Free energy of the Ising ferromagnet on the medial bow-tie lattice with two types of bond

The infinite medial bow-tie lattice has sites A to E in each cell (x,y). With a bare letter meaning cell 0, the bonds of type 1 are the translates of A–B, A–C, A–D(0,−1), A–E(0,−1), B–C, B–D, C–E and D–E; those of type 2 are the translates of B–C(−1,0) and D–E(−1,0). Each site has a spin + or −, and δᵢⱼ is 1 for equal spins and 0 otherwise. The Boltzmann weight has a factor (11/10)^δᵢⱼ for each bond of type 1 and 4^δᵢⱼ for each bond of type 2. Up to a shift of the energy's zero, that is H = −ΣJσᵢσⱼ with βJ₁ = 0.048 and βJ₂ = 0.693. Z sums these weights on a box of N sites with free boundaries. Bound p = lim (ln Z)/N, which is −βf per site.

Bounds are rounded outwards (lower ones down, upper ones up). Gaps and percentages come from the printed numbers.

The best product state found is uniform. By Gibbs–Bogoliubov, p is at least any state's entropy plus its mean log weight, here ln 2 + (4/5) ln(11/10) + (1/5) ln 4, so p ≥ 1.0466.

Order the sites by y, then x, then letter, and write the weight as a product of one factor W per site, which depends on that site and on a few earlier ones, its shield. Summing over the last site turns its W into a number R(shield), and so on backwards, so each site multiplies Z by between min R and max R. Moving a positive factor from some sites in one W to their translates in another leaves p unchanged, and can make R more even. Each site is numbered 0, and its shield 1, 2, … is the first k of its list.
A: E(0,−1), D(0,−1), C(−1,0), E(−1,0), D(1,−1), E(1,−1), D(2,−1), E(2,−1), D(3,−1), E(3,−1)
B: A, C(−1,0), E(−1,0), D(1,−1), E(1,−1), D(2,−1), E(2,−1), D(−1,0), D(3,−1), E(3,−1)
C: B, A, E(−1,0), D(1,−1), E(1,−1), D(2,−1), E(2,−1), D(3,−1), E(3,−1), D(−1,0)
D: B, E(−1,0), C, D(1,−1), E(1,−1), D(−1,0), D(2,−1), E(2,−1), D(−2,0), E(−2,0)
E: D, C, D(1,−1), E(1,−1), D(2,−1), E(2,−1), D(−1,0), E(−1,0), D(3,−1), E(3,−1)
Shield states are listed up to reversing all spins.

With nothing moved, only the sites that interact with site 0 matter.
A: W = (11/10)^(δ₀₁ + δ₀₂), so R(++) = 121/100 + 1 = 221/100, R(+−) = 2×11/10 = 11/5.
B: W = (11/10)^δ₀₁ · 4^δ₀₂, so R(++) = 22/5 + 1 = 27/5, R(+−) = 11/10 + 4 = 51/10.
C: W = (11/10)^(δ₀₁ + δ₀₂), so R(++) = 121/100 + 1 = 221/100, R(+−) = 2×11/10 = 11/5.
D: W = (11/10)^δ₀₁ · 4^δ₀₂, so R(++) = 22/5 + 1 = 27/5, R(+−) = 11/10 + 4 = 51/10.
E: W = (11/10)^(δ₀₁ + δ₀₂), so R(++) = 121/100 + 1 = 221/100, R(+−) = 2×11/10 = 11/5.
Hence 11/5 × 51/10 × 11/5 × 51/10 × 11/5 ≤ e^(5p) ≤ 221/100 × 27/5 × 221/100 × 27/5 × 221/100, and 1.124 ≤ p ≤ 1.151.

At k = 3, move factors from 1,2 of B to 0,3 of A; 2,3 of B to 2,0 of E and 1,2 of D to 0,3 of B.
A: W = (11/10)^(δ₀₁ + δ₀₂) · (52/49)^δ₀₃, so R(+++) = 1.2841 + 1 = 2.2841, R(++−) = 1.2100 + 1.0612 = 2.2712, R(+−+) = R(+−−) = 1.1673 + 1.1000 = 2.2673.
B: W = (11/10)^δ₀₁ · 4^δ₀₂ · (49/52)^δ₁₂ · (29/30)^δ₂₃ · (18/17)^δ₀₃, so R(+++) = 4.2437 + 0.9109 = 5.1546, R(++−) = 4.1462 + 0.9977 = 5.1439, R(+−+) = 1.1647 + 4.0000 = 5.1647, R(+−−) = 1.06333 + 4.09412 ≈ 5.1575.
C: W = (11/10)^(δ₀₁ + δ₀₂), so R(+++) = R(++−) = 121/100 + 1 = 221/100, R(+−+) = R(+−−) = 2×11/10 = 11/5.
D: W = (11/10)^δ₀₁ · 4^δ₀₂ · (17/18)^δ₁₂, and R = 187/45 + 17/18 = 51/10 always.
E: W = (11/10)^(δ₀₁ + δ₀₂) · (30/29)^δ₀₂, so R(+++) = R(++−) = 363/290 + 1 = 653/290, R(+−+) = R(+−−) = 11/10 + 33/29 = 649/290.
Hence, rounding outwards, 2.2673 × 5.1438 × 11/5 × 51/10 × 649/290 ≤ e^(5p) ≤ 2.2841 × 5.1648 × 221/100 × 51/10 × 653/290, and 1.1359 ≤ p ≤ 1.1404.

Next, arbitrary moved factors are optimized for each side separately, the lower one by a local search. The upper bound is then the Markov entropy decomposition, which replaces the entropy per site by that of a site given its shield. Gaps are relative to Δ = p − 1.0467, the gain over uniformly random states, which is 0.0912 at the midpoint of the best bounds.
k | shield states | p ≥ | p ≤ | gap/Δ | time
2 | 10 | 1.125 | 1.150 | 27% | 0.07 s
3 | 20 | 1.13744 | 1.13844 | 1.1% | 0.08 s
4 | 40 | 1.13763 | 1.13824 | 0.67% | 0.08 s
5 | 80 | 1.137918 | 1.137955 | 0.041% | 0.07 s
6 | 160 | 1.137927 | 1.137946 | 0.021% | 0.1 s
7 | 320 | 1.1379358 | 1.1379374 | 0.0018% | 0.1 s
8 | 640 | 1.13793632 | 1.13793700 | 0.00075% | 0.5 s
9 | 1,280 | 1.13793655 | 1.13793676 | 0.00023% | 2 s
10 | 2,560 | 1.137936626 | 1.137936689 | 6.9×10⁻⁵% | 5 s

The Bethe approximation, 1.13773, lies 0.23% of Δ below the best lower bound. At k = 7, the upper bound is 1.151 with nothing moved, no better with one-site factors, 1.1379375 with pairs, no better with triples and 1.1379374 with four-site factors, as with all factors.

The local distribution that attains the k = 10 upper bound has, uncertified, ⟨δᵢⱼ⟩ = 0.527 on type 1 and ⟨δᵢⱼ⟩ = 0.800 on type 2, against 0.500 and 0.500 in the product state. With the weight 4^(δᵢⱼ) changed to w^(δᵢⱼ), the bounds on p are these.
w | product state ≥ | k = 7 ≥ | k = 7 ≤
5/3 | 0.871 | 0.88635689 | 0.88635744
5/2 | 0.952 | 0.99518553 | 0.99518653
3 | 0.989 | 1.0486282 | 1.0486296
4 | 1.046 | 1.1379358 | 1.1379374
5 | 1.091 | 1.2109029 | 1.2109048
6 | 1.127 | 1.2725932 | 1.2725953
10 | 1.259 | 1.4534599 | 1.4534624